Two-electron density-matrix bounds for indole (C₈H₇N), (8e, 8o)

The model geometry is planar Cs, with these bond lengths in Å: C1–C2 1.40; C1–C8 1.38; C2–C3 1.38; C3–C4 1.39; C4–N 1.37; C4–C7 1.42; C5–N 1.37; C5–C6 1.36; C6–C7 1.42; C7–C8 1.39; C1–H1 1.08; C2–H2 1.08; C3–H3 1.08; N–H4 1.01; C5–H5 1.07; C6–H6 1.07; C8–H7 1.08. Angles: C4–C3–C2 118°, C1–C2–C3 121°, N–C4–C3 131°, C7–C4–C3 122°, C5–N–C4 109°, H3–C3–C2 121°, H2–C2–C3 120°, H1–C1–C2 119°, H4–N–C4 126°, H7–C8–C1 121°, H5–C5–N 121°, H6–C6–C7 126°. H is the Coulomb Hamiltonian of 8 electrons in the 8 natural orbitals of a ¹A′ CASSCF/6-31G solution, with 27 inner orbitals (23 a′, 4 a″) kept full. This finite model is defined by its integrals in double precision, and its lower bounds say nothing about the continuum.

Orbitals (Cs labels; main atomic weights):
1 (a′): σ(C4–N); N 2p 34%, C4 2p 21%, C4 2s 18%
2 (a′): σ(C7–C8); C8 2p 35%, C7 2p 26%, C7 2s 16%
3 (a′): σ(C4–C7); C4 2p 41%, C7 2p 36%
4 (a″): π(C7–C8, C4–C7); C7 2p 49%, C4 2p 25%
5 (a″): π*(C7–C8, C4–C7); C7 2p 43%, C4 2p 25%
6 (a′): σ*(C4–C7); C7 2p 33%, C4 2p 27%, C4 2s 20%
7 (a′): σ*(C4–N, C7–C8); C4 2p 21%, N 2p 16%, C8 2p 14%
8 (a′): σ*(C4–N, C7–C8); C4 2p 19%, C7 2p 15%, C8 2p 15%

The determinant Φ with occupations |22220000⟩ lies at −361.3346 hartree. E is H's lowest singlet eigenvalue, in millihartree (mEh) from there, and −E will be called the correlation energy. How closely does each positivity condition bound E, and what does it forbid?

Energy bounds are rounded outwards (lower ones down, upper ones up). The gaps and percentages that follow come from the printed numbers, and are rounded down where marked ≥.

⟨H⟩ is linear in the one- and two-electron density matrices (the moments), so its minimum under conditions that every state obeys is a lower bound, here certified in interval arithmetic. The minimizing moments are called the optimum. With annihilators a, occupations n = a†a and their total N, ⟨B†B⟩ ≥ 0 for any linear combination B of monomials aa (D), a†a† (Q) or a†a (G). For aaa (T1) or a†aa (T2), the three-electron terms cancel in ⟨B†B + BB†⟩ ≥ 0. The moments are spin-invariant, and obey the sum rules ⟨X(N − 8)⟩ = ⟨XS_z⟩ = 0 for X = 1 or a†a. So the 8 electrons form 10 singlet and 18 triplet pairs, as do the 8 holes. The 616 distinct moments fill blocks of these sizes.
operators | A′ | A″
D, Q, spin 0 | 24 | 12
D, Q, spin 1 | 16 | 12
G, spin 0 | 40 | 24
G, spin 1 | 40 | 24
T1, spin 1/2 | 94 | 74
T1, spin 3/2 | 26 | 30
T2, spin 1/2 | 288 | 224
T2, spin 3/2 | 120 | 104

H couples Φ by V = 103 mEh to a function with occupations |22202000⟩ that lies Δ = 940 above it, so those two alone reach about Δ/2 − √(V² + Δ²/4) = −11. Full CI (924 ¹A′ functions) gives a state Ψ with the leading weights |22220000⟩ 0.963, |22202000⟩ 0.0081, |22111100⟩ 0.0060, |22020200⟩ 0.0033, |21211001⟩ 0.0021, |11220011⟩ 0.0014 and occupations 1.987, 1.986, 1.980, 1.972, 0.028, 0.019, 0.014, 0.014. Ψ proves E ≤ −73.9474 and is numerically exact, so a lower bound's gap to that is its own slack. Among cheaper upper bounds, CISD (87 functions) gives −71.4, CISDT (299 functions) gives −71.7 and CISDTQ (625 functions) gives −73.910.

In the ladder, Pauli caps each spin orbital at one electron. An eigenvalue is the least value of a condition's mean square over B with coefficients of norm 1, and the last column has those below −10⁻⁵ of the next two conditions, at each optimum.
conditions | E ≥ | gap | gap over −E | seconds | eigenvalues
D | −5402 | 5328.0526 | 7205% | 0.2 | Q −3.0, G −12
D+Pauli | −2821 | 2747.0526 | 3715% | 0.2 | Q −1.0, G −4.9
DQ | −362 | 288.0526 | 390% | 0.2 | G −0.77, T1 −0.20
DG | −82.45 | 8.5026 | 11% | 0.3 | Q −0.021, T1 −0.019
DQG | −79.44 | 5.4926 | 7.4% | 0.4 | T1 −0.0034, T2 −0.0049
DQG+T1 | −75.419 | 1.4716 | 2.0% | 0.8 | T2 −0.00093
DQG+T2 | −74.1174 | 0.1700 | 0.23% | 5.4 | –
DQG+T1+T2 | −74.1174 | 0.1700 | 0.23% | 6.6 | –

D alone lets orbital 2 [σ(C7–C8)] hold 3.89 electrons, and Pauli closes 48% of the D gap.

The D+Pauli optimum violates Q, for example on orbital 2 [σ(C7–C8)]. For B = a†₂↑a†₂↓, B†B = (1−n₂↑)(1−n₂↓) = 1 − n₂↑ − n₂↓ + n₂↑n₂↓ has the mean 0.003 in Ψ, but −0.699 in that optimum. In all, Q closes 90% of the D+Pauli gap. Imposing this inequality alone gives E ≥ −2750, or 2.9% of the gain from Q.

The DQ optimum violates G, for example on orbitals 5 [π*(C7–C8, C4–C7)] and 6 [σ*(C4–C7)]. For B = a†₅↑a₆↑, B†B = (1−n₅↑)n₆↑ = n₆↑ − n₅↑n₆↑ has the mean 0.008 in Ψ, but −0.088 in that optimum. In all, G closes 98% of the DQ gap. Imposing this inequality alone gives E ≥ −343, or 6.7% of the gain from G. All of G on these 2 orbitals gives E ≥ −338, or 8.5% of that gain.

The DG optimum violates Q, for example on orbitals 2 [σ(C7–C8)], 4 [π(C7–C8, C4–C7)] and 5 [π*(C7–C8, C4–C7)]. Take B₁ = a†₅↑a†₅↓, B₂ = a†₄↑a†₄↓ and B₃ = a†₂↑a†₂↓.
rounded mean of | Ψ | DG
B₁†B₁ = (1−n₅↑)(1−n₅↓) = 1 − n₅↑ − n₅↓ + n₅↑n₅↓ | 0.9805 | 0.9803
B₂†B₂ = (1−n₄↑)(1−n₄↓) = 1 − n₄↑ − n₄↓ + n₄↑n₄↓ | 0.0086 | 0.0090
B₃†B₃ = (1−n₂↑)(1−n₂↓) = 1 − n₂↑ − n₂↓ + n₂↑n₂↓ | 0.0034 | 0.0043
B₁†B₂ = a₅↓a₅↑a†₄↑a†₄↓ = a†₄↑a†₄↓a₅↓a₅↑ | −0.0902 | −0.0961
B₁†B₃ = a₅↓a₅↑a†₂↑a†₂↓ = a†₂↑a†₂↓a₅↓a₅↑ | −0.0105 | −0.0298
B₂†B₃ = a₄↓a₄↑a†₂↑a†₂↓ = a†₂↑a†₂↓a₄↓a₄↑ | 0.0015 | −0.0027
For B = B₁ + 6B₂ + 4B₃, the last column gives ⟨B†B⟩ = 0.9803 + 36×0.0090 + 16×0.0043 − 12×0.0961 − 8×0.0298 − 48×0.0027 = −0.1481, against 0.2501 in Ψ. In all, Q closes 35% of the DG gap. Imposing this 3×3 block alone gives E ≥ −82.33, or 4.0% of the gain from Q. All of Q on these 3 orbitals gives E ≥ −82.33, or 4.0% of that gain.

The DQG optimum violates T1, for example on orbitals 3 [σ(C4–C7)], 6 [σ*(C4–C7)] and 7 [σ*(C4–N, C7–C8)]. Take B₁ = a₆↓a₆↑a₃↑ and B₂ = a₇↓a₆↑a₃↑ (braces are anticommutators).
rounded mean of | Ψ | DQG
{B₁†, B₁} = n₃↑n₆↑n₆↓ + (1−n₃↑)(1−n₆↑)(1−n₆↓) = 1 − n₃↑ − n₆↑ − n₆↓ + n₃↑n₆↑ + n₃↑n₆↓ + n₆↑n₆↓ | 0.0032 | 0.0021
{B₂†, B₂} = n₃↑n₆↑n₇↓ + (1−n₃↑)(1−n₆↑)(1−n₇↓) | 0.0016 | −0.0001
{B₁†, B₂} = [n₃↑n₆↑ − (1−n₃↑)(1−n₆↑)]a†₆↓a₇↓ = −(1 − n₃↑ − n₆↑)a†₆↓a₇↓ | −0.0006 | −0.0012
The last column's −0.0001 for B₂ is already impossible, and the cross term makes it worse. For B = B₁ + 2B₂, ⟨B†B + BB†⟩ = 0.0021 − 4×0.0001 − 4×0.0012 = −0.0031, against 0.0072 in Ψ. In all, T1 closes 73% of the DQG gap. Imposing this 2×2 block alone gains next to nothing. All of T1 on these 3 orbitals gives E ≥ −79.42, or 0.5% of the gain from T1.

The DQG optimum violates T2, for example on orbitals 2 [σ(C7–C8)], 4 [π(C7–C8, C4–C7)], 5 [π*(C7–C8, C4–C7)] and 7, 8 [σ*(C4–N, C7–C8)]. Take B₁ = a†₇↓a₅↑a₂↑, B₂ = a†₈↓a₇↑a₄↑ and B₃ = a†₇↓a₈↑a₄↑, with {B₁†, B₂} = 0.
rounded mean of | Ψ | DQG
{B₁†, B₁} = n₂↑n₅↑(1−n₇↓) + (1−n₂↑)(1−n₅↑)n₇↓ = n₇↓ + n₂↑n₅↑ − n₂↑n₇↓ − n₅↑n₇↓ | 0.0147 | 0.0153
{B₂†, B₂} = n₄↑n₇↑(1−n₈↓) + (1−n₄↑)(1−n₇↑)n₈↓ | 0.0049 | 0.0029
{B₃†, B₃} = n₄↑(1−n₇↓)n₈↑ + (1−n₄↑)n₇↓(1−n₈↑) | 0.0043 | 0.0021
{B₁†, B₃} = [(1−n₇↓) + n₇↓]a†₂↑a†₅↑a₈↑a₄↑ = a†₂↑a†₅↑a₈↑a₄↑ | −0.0052 | −0.0060
{B₂†, B₃} = −[n₄↑ + (1−n₄↑)]a†₇↑a†₇↓a₈↓a₈↑ = −a†₇↑a†₇↓a₈↓a₈↑ | −0.0027 | −0.0016
For B = B₁ + B₂ + 2B₃, the last column gives ⟨B†B + BB†⟩ = 0.0153 + 0.0029 + 4×0.0021 − 4×0.0060 − 4×0.0016 = −0.0038, against 0.0052 in Ψ. In all, T2 closes 97% of the DQG gap. Imposing this 3×3 block alone gains next to nothing. All of T2 on these 5 orbitals gives E ≥ −79.19, or 4.7% of the gain from T2.

T2 closes 88% of the DQG+T1 gap. Its eigenvalue −0.00093 at that optimum belongs to B = 0.23 n₁↓a₁↑ − 0.20 a†₇↑a₈↑a₁↑ + 0.19 a†₁↓a₃↓a₁↑ − 0.19 n₇↑a₁↑ − 0.19 n₇↓a₁↑ + …

The optima's moments, here and above, are uncertified. In this selection, n with no arrow counts both spins, and S is an orbital's spin.
rounded mean of | Ψ | DQG+T1+T2 | DQG+T1 | DQG | DQ
n₁ | 1.987 | 1.987 | 1.987 | 1.985 | 1.882
n₂ | 1.986 | 1.986 | 1.986 | 1.985 | 1.870
n₃ | 1.980 | 1.980 | 1.979 | 1.979 | 1.869
n₄ | 1.972 | 1.972 | 1.971 | 1.969 | 1.865
n₅ | 0.028 | 0.028 | 0.030 | 0.032 | 0.135
n₆ | 0.019 | 0.019 | 0.020 | 0.020 | 0.129
n₇ | 0.014 | 0.014 | 0.015 | 0.016 | 0.122
n₈ | 0.014 | 0.014 | 0.014 | 0.015 | 0.127
a†₅↑a†₅↓a₄↓a₄↑ | −0.090 | −0.090 | −0.091 | −0.091 | −0.292
a†₆↑a†₆↓a₃↓a₃↑ | −0.058 | −0.059 | −0.060 | −0.062 | −0.217
a†₈↑a†₈↓a₂↓a₂↑ | −0.034 | −0.034 | −0.033 | −0.030 | 0.052
S₄·S₅ | −0.006 | −0.006 | −0.006 | −0.006 | −0.003
S₃·S₆ | −0.005 | −0.005 | −0.005 | −0.005 | 0.000

So −74.1174 ≤ E ≤ −73.9474. CISD provably holds at least 71.4/79.44 ≥ 89.8% of the correlation energy by DQG, and 71.4/74.1174 ≥ 96.3% by DQG+T1+T2.